Laser alignment of 4-methylpyridine at 10 GW/cm²

Treat 4-methylpyridine (SMILES Cc1ccncc1) as a rigid rotor with polarizabilities 13.94, 12.75 and 7.18 Å³ along its principal axes of inertia a, b and c (B3LYP/def2-SVPD), in a linearly polarized, nonresonant laser. With no angular momentum about the polarization, a state is a function of the polarization's direction n = (x, y, z) in that frame. In GHz, with L = −i n×∇ on the unit sphere, rounded rotational constants, a coupling of 0.3163 per Å³·GW/cm² and an isotropic shift dropped,

H = 5.84 L_x² + 2.51 L_y² + 1.78 L_z² − 21.4x² − 17.6y².

Ignoring nuclear spin, bound the ground level E, the distance δ to the lowest level that is odd under n → −n, and the alignment ⟨x²⟩. All claims are about this model, not about experiment.

Bounds, including derived ones, are rounded outwards (lower ones down, upper ones up). Percentages come from the printed numbers.

Write X = x², Y = y² and Z = z², so that X + Y + Z = 1. Since ‖(iL_x − w·yz)ψ‖² ≥ 0, L_x² ≥ w(Z − Y) − w²YZ for any real w, and cyclically for the other axes. The choices w = (−0.85, 2, −1.14) give

5.84 L_x² ≥ −4.964(Z − Y) − 4.2194YZ,
2.51 L_y² ≥ 5.02(X − Z) − 10.04ZX,
1.78 L_z² ≥ −2.0292(Y − X) − 2.313288XY,

so H ≥ U ≈ −14.3508X − 14.6652Y − 9.984Z − 4.2194YZ − 10.04ZX − 2.3133XY. A quadratic on a triangle is lowest at a corner, or at a stationary point of an edge or of the inside. The corners give −14.3508, −14.6652 and −9.9840, and the stationary points −15.1522 at (0.717, 0, 0.283), −15.0970 at (0.432, 0.568, 0) and −15.1930 at (0.57, 0.248, 0.182). Hence E ≥ −15.194, where the potential alone gives −21.4.

The table shows what each square is worth, with the other w's optimized again. If the w's add to zero, U is the local energy of the exponential of a quadratic form, as in Barta's method. Slack is the distance to the best upper bound below, −14.55543018, relative to the zero-point energy 6.84.

choice | bound | slack
all three free | −15.194 | 9.3%
sum zero: (−0.85, 2, −1.15) | −15.194 | 9.3%
without 5.84 L_x² | −16.64 | 30%
without 2.51 L_y² | −17.34 | 41%
without 1.78 L_z² | −16.09 | 22%

Here the third free parameter gains almost nothing over Barta's form.

From above, a constant has energy −39/3, so E ≤ −13.000, too high by 23% of the zero-point energy. To converge, keep the spherical harmonics of one parity up to degree J (Ritz's upper bound), and among the rest replace the potential by −21.4. That lowers H and leaves only degree J + 2 coupled, while higher degrees lie above 1.78(J + 4)(J + 5) − 21.4.

J (even, odd) | E | odd level | δ | time
0, 1 | [−15.7, −13.0] | [−12.89, −12.06] | [0.1, 3.7] | 10 ms
2, 3 | [−14.562, −14.524] | [−12.6644, −12.6584] | [1.859, 1.904] | 10 ms
4, 5 | [−14.55545, −14.55531] | [−12.663662, −12.663650] | [1.89164, 1.89180] | 10 ms
6, 7 | [−14.55543032, −14.55543018] | [−12.663661221, −12.663661211] | [1.89176, 1.89177] | 20 ms

This passes the three squares at J = 2. Without the laser δ would be 4.29, so it is now 0.44 of that. E is concave in the coefficient 21.4 of −x², with slope −⟨x²⟩. It is at least −14.45515 at 21.2 and −14.6564 at 21.6, and at most −14.55543 midway. So (−14.45515 + 14.55543)/0.2 ≤ ⟨x²⟩ ≤ (−14.55543 + 14.6564)/0.2, and the a axis of 4-methylpyridine has 0.5014 ≤ ⟨x²⟩ ≤ 0.5049. The last Ritz state has means (0.503, 0.291, 0.205) for (X, Y, Z), uncertified.

Gaps and ratios use the printed bounds unless stated. Intermediate decimals and uncertified values are each rounded from full precision.